Diffusion coefficient of a lattice gas whose particles have two internal states

Each site of an infinite chain is empty (0) or holds one particle, in state X or Y. Strings of adjacent sites change at these rates, which add where two rules make the same change:
X0 ⇌ 0X: 2 both ways
XY ⇌ YX: 2 both ways
X ⇌ Y: 1 both ways
XY ⇌ YY: 1 both ways
YX ⇌ YY: 1 both ways
In equilibrium the sites are independent, and 0, X, Y have probabilities 1/2, 1/4, 1/4. Particles are conserved, so there is no gap: if nothing else is conserved, hydrodynamics predicts that a wave of small wave number k relaxes at the rate Dk². Bound the Green–Kubo coefficient D.

Bounds are rounded outwards (lower ones down, upper ones up). Percentages come from the printed bounds, and the one after “at least” is rounded down.

The density is 1/2, and the particle number's variance per site is χ = 1/4. By the Varadhan–Spohn formula, Dχ is the infimum of ΣPc(d + δG)². The sum is over the forward moves, of probability P, rate c and particle displacement d, and δG is the change in any weighted count G of local patterns. G = 0 gives Dχ ≤ (1/8)(2) = 1/4, so D ≤ 1.

Upper bounds. Let N count a pattern, with * for any site. Scaling one count optimally removes b²/A, where b = ΣPc·d·δG and A = ΣPc·δG². For G = N(XY) − N(YX), the flux Pc splits by (d, δG), apart from (0, 0), as (0, −2): 1/32, (0, −1): 5/32, (0, 1): 3/32, (1, 0): 9/64, (1, 1): 3/32, (1, 2): 1/64. The distinct gains from a pattern of up to 3 sites that contains no 0, alone or less its mirror image:
G | b | A | D ≤
N(XY) | 1/16 | 19/64 | 0.9474
N(XXY) | 1/64 | 99/1024 | 0.9899
N(XYY) | 1/64 | 127/1024 | 0.9922
N(XY) − N(YX) | 1/8 | 17/32 | 0.8824
N(XXY) − N(YXX) | 1/32 | 71/512 | 0.9719
N(XYY) − N(YYX) | 1/32 | 95/512 | 0.9790
Together, N(XY) − N(YX), N(X*Y) − N(Y*X) and N(XXY) − N(YXX) have A = [[272,−80,28], [−80,256,52], [28,52,71]]/512 and b = (1/8, 0, 1/32). The weights −A⁻¹b = (−0.244, −76/1297, −0.0864) remove b·A⁻¹b, and give D ≤ 0.8674.

Lower bounds. Take other reversible rates a, of either sign, on the same moves, such that forward minus backward rates in a window equal h(window less its last site) − h(window less its first). Then ΣPa·δG = 0 for every G, and Cauchy–Schwarz gives Dχ ≥ (ΣPad)²/Σ(Pa²/c).
With each rule padded to 2 sites (an odd extra site goes on the right), take a = 4 for X0→0X (c = 2), 3 for XY→YX (c = 2), 1 for XY→YY (c = 2), −1 for YX→YY (c = 1), and otherwise 0. Here c counts only the rules as padded. Then h = 4[X], where brackets test a pattern. So Dχ ≥ (1/2)²/(11/8), and D ≥ 8/11.
With each rule padded to 3 sites (an odd extra site goes on the right), take a = 13 for X00→0X0 (c = 2), 13 for X0X→0XX (c = 2), 13 for X0Y→0XY (c = 2), 6 for XY0→YX0 (c = 2), 5 for XYX→YXX (c = 2), 5 for XYY→YXY (c = 2), 3 for 0XX→0YX (c = 1), 3 for 0XY→0YY (c = 1), −3 for XX0→XY0 (c = 1), −4 for YX0→YY0 (c = 2), −2 for YXX→YYX (c = 2), −2 for YXY→YYY (c = 2), 1 for XY0→YY0 (c = 1), 2 for XYX→YYX (c = 1), 2 for XYY→YYY (c = 1), and otherwise 0. Here c counts only the rules as padded. Then h = 13[X*] − 3[XX] − 3[XY] + 3[YX] + 3[YY]. So Dχ ≥ (13/8)²/(821/64), and D ≥ 676/821.

Optimizing over all patterns, or all such rates, within a window:
sites | independent choices of a | D ≥ | D ≤ | seconds
2 | 2 | 0.7272 | 0.8824 | <0.01
3 | 6 | 0.8236 | 0.8672 | <0.01
4 | 19 | 0.8426 | 0.8648 | 0.07
5 | 55 | 0.8584 | 0.8644 | 0.7
6 | 168 | 0.8611 | – | 1

So 0.8611 ≤ D ≤ 0.8644, a width of 0.38% of the upper bound. The uncorrelated estimate G = 0 is too high by at least 15%. With the same rates at other densities (a on 5 sites, G on 4):
density | bound from G = 0 | D ≥ | D ≤
1/10 | 1.000 | 0.9744 | 0.9753
1/4 | 1.000 | 0.9336 | 0.9361
3/4 | 1.000 | 0.7723 | 0.7850
9/10 | 1.000 | 0.7143 | 0.7325